The dipole moment μ_z of the propargyl radical from density matrices under an energy cap

The propargyl radical, H₂CCCH, is planar (yz), with C–C′–C″–H′ in that order along the twofold axis z. It has C–H = 1.09 Å, C–C′ = 1.37 Å, C′–C″ = 1.23 Å, C″–H′ = 1.07 Å and ∠HCC′ = 121°. Ĥ is the Coulomb Hamiltonian of 7 electrons (14 more are frozen) in 8 orbitals: 1b₂² 1b₁² 2b₂² 2b₁¹ of Hartree–Fock (ROHF) in cc-pVDZ, and the lowest 4 of the 7 virtual combinations closest to the STO-3G space. Its rounded integrals define a finite-basis problem, not the continuum one. Energies are in mEh, with totals counted from E(ROHF) = −115.243 Eh. The spin-averaged Fock levels are 1b₂ −612 (50% on C), 1b₁ −431 (50% on C′), 2b₂ −385 (50% on C″), 2b₁ −126 (81% on C), 3b₂ 314 (46% on C″), 3b₁ 401 (50% on C′), 8a₁ 507 (36% on C″) and 9a₁ 605 (47% on H). Percentages are uncertified weights of orbitals on sets of like atoms and, below, of vectors in excitations i → a of the ROHF determinant (only the largest are listed).

ψ is the lowest of 602 ²B₁ states (in C₂v), and A is the dipole moment μ_z, Σqz over all charges q, about the centre of nuclear charge (in D). Operators are projected on these states. Enclose ⟨A⟩ in ψ by semidefinite programs over the 337 elements of the spin-averaged one- and two-electron density matrices, given the electron number N, the spin S and an upper bound U on the energy. Only the mean of S² is imposed, which is weaker than working in the state of largest S_z. Bounds are rounded outwards. Widths are taken from the printed bounds; other table entries, intermediate steps and diagnostics use unrounded values.

The one-electron matrix of A has the rounded eigenvalues −7.41, −6.47, −6.19, −0.58, 0.06, 6.13, 7.58, 7.68, and the frozen electrons add −6.65. Filling the unrounded ones from either end with 4 up spins and 3 down spins gives A₋ = −47.4 ≤ A ≤ A₊ = 36.2. Shell by shell, ROHF gives −6.654 (frozen electrons) + 2×6.489 (1b₂) − 2×2.402 (1b₁) − 2×2.805 (2b₂) + 3.760 (2b₁) ≈ −0.33. Every state has ⟨O†O⟩ ≥ 0 for O ~ aa (D), a†a† (Q) and a†a (G), and ⟨O†O + OO†⟩ ≥ 0 for aaa (T1) and a†aa (T2). For O ~ a†a that keep its spin and spatial symmetry, the eigenstate ψ also obeys 7 Brillouin equations ⟨[Ĥ, O]⟩ = 0 (B) and, being the lowest, stability, ⟨[O†, [Ĥ, O]]⟩ ≥ 0 (St). So ⟨A⟩ lies between the extremes of A over all density matrices that pass these tests and have ⟨Ĥ⟩ ≤ U; no gap is needed. With U = −71.24, from full CI, verified dual solutions give these intervals, whose widths are in units of 0.209, the distance from ROHF's −0.330 to the uncertified true −0.121:
conditions | largest block | seconds | energy ≥ | ⟨A⟩ | width
D and occupations ≤ 2 | 15 | 0.49 | −2174 | [−24.7, 21.2] | 220
DQ | 15 | 0.56 | −369 | [−13.7, 7.4] | 100
DQG | 22 | 1.3 | −83 | [−1.9, 1.8] | 18
DQG + B | 22 | 1.2 | −83 | [−0.7, 0.7] | 6.7
DQG + T1 + T2 | 144 | 27 | −73.4 | [−0.9, 0.7] | 7.7
DQG + T1 + T2 + B | 144 | 27 | −73.4 | [−0.34, 0.09] | 2.1

B removes 62% of the DQG width. It cannot raise the energy bound, since the relaxed set is closed under orbital rotations. T1 and T2 take the distance from that bound to U from 11.76 to 2.16, for which a square-root law predicts a width of 3.7×√(2.16/11.76) ≈ 1.6; it is 1.6. Keeping occupations between 0 and 2, DQG + B gives [−1.2, 1.1] without D, [−0.9, 1.2] without Q and [−13.1, 5.7] without G.

On states of this N and S, with the squares O†O sorted by O's spin, the DQG certificates read, with rounded multipliers, A + 1.9 ⪰ 0.0807(U − Ĥ) + squares, whose mean in ψ includes 64% from singlet G, 15% from triplet G and 7.0% from triplet D; and 1.8 − A ⪰ 0.0845(U − Ĥ) + squares, whose mean in ψ includes 62% from singlet G, 16% from triplet G and 10% from singlet Q. DQG's extreme one-electron density matrices (uncertified) differ most in:
element | of A | at the minimum | in ψ | at the maximum
1b₁–2b₁ | 3.53 | 0.005 | 0.059 | 0.202
2b₂–3b₂ | 3.47 | −0.085 | 0.001 | 0.063
1b₂–3b₂ | 0.81 | −0.051 | 0.005 | 0.031
2b₁ | 3.76 | 0.995 | 1.004 | 1.062
The minimum has |⟨[Ĥ, O]⟩| = 160 for the rotation of 2b₂ into 3b₂, and a violated doublet T2 condition, led by a†(2b₁) a(2b₂) a(3b₂). The maximum has |⟨[Ĥ, O]⟩| = 150 for the rotation of 2b₂ into 3b₂, and a violated doublet T2 condition, led by a†(3b₂) a(2b₁) a(3b₁).

Looser caps give these intervals, beside the extremes over genuine states under the same cap:
cap U | all ²B₁ states (uncertified) | DQG | DQG + B | DQG + B + St
none | – | [−47.4, 36.2] | [−45.9, 34.5] | [−23.6, 15.9]
0 (ROHF) | [−4.6, 4.6] | [−5.0, 5.1] | [−2.2, 2.4] | [−2.2, 2.4]
−68.2 (CISD) | [−1.0, 0.8] | [−2.1, 2.0] | [−0.8, 0.8] | [−0.8, 0.8]
−71.24 (full CI) | [−0.153, −0.090] | [−1.9, 1.8] | [−0.7, 0.7] | [−0.7, 0.7]

Under the ROHF cap, DQG + B gives a narrower interval than perfect knowledge of which density matrices belong to states would. With no cap, B and St leave 47% of DQG's interval, and B alone 96%. The sign of ⟨A⟩ is left open.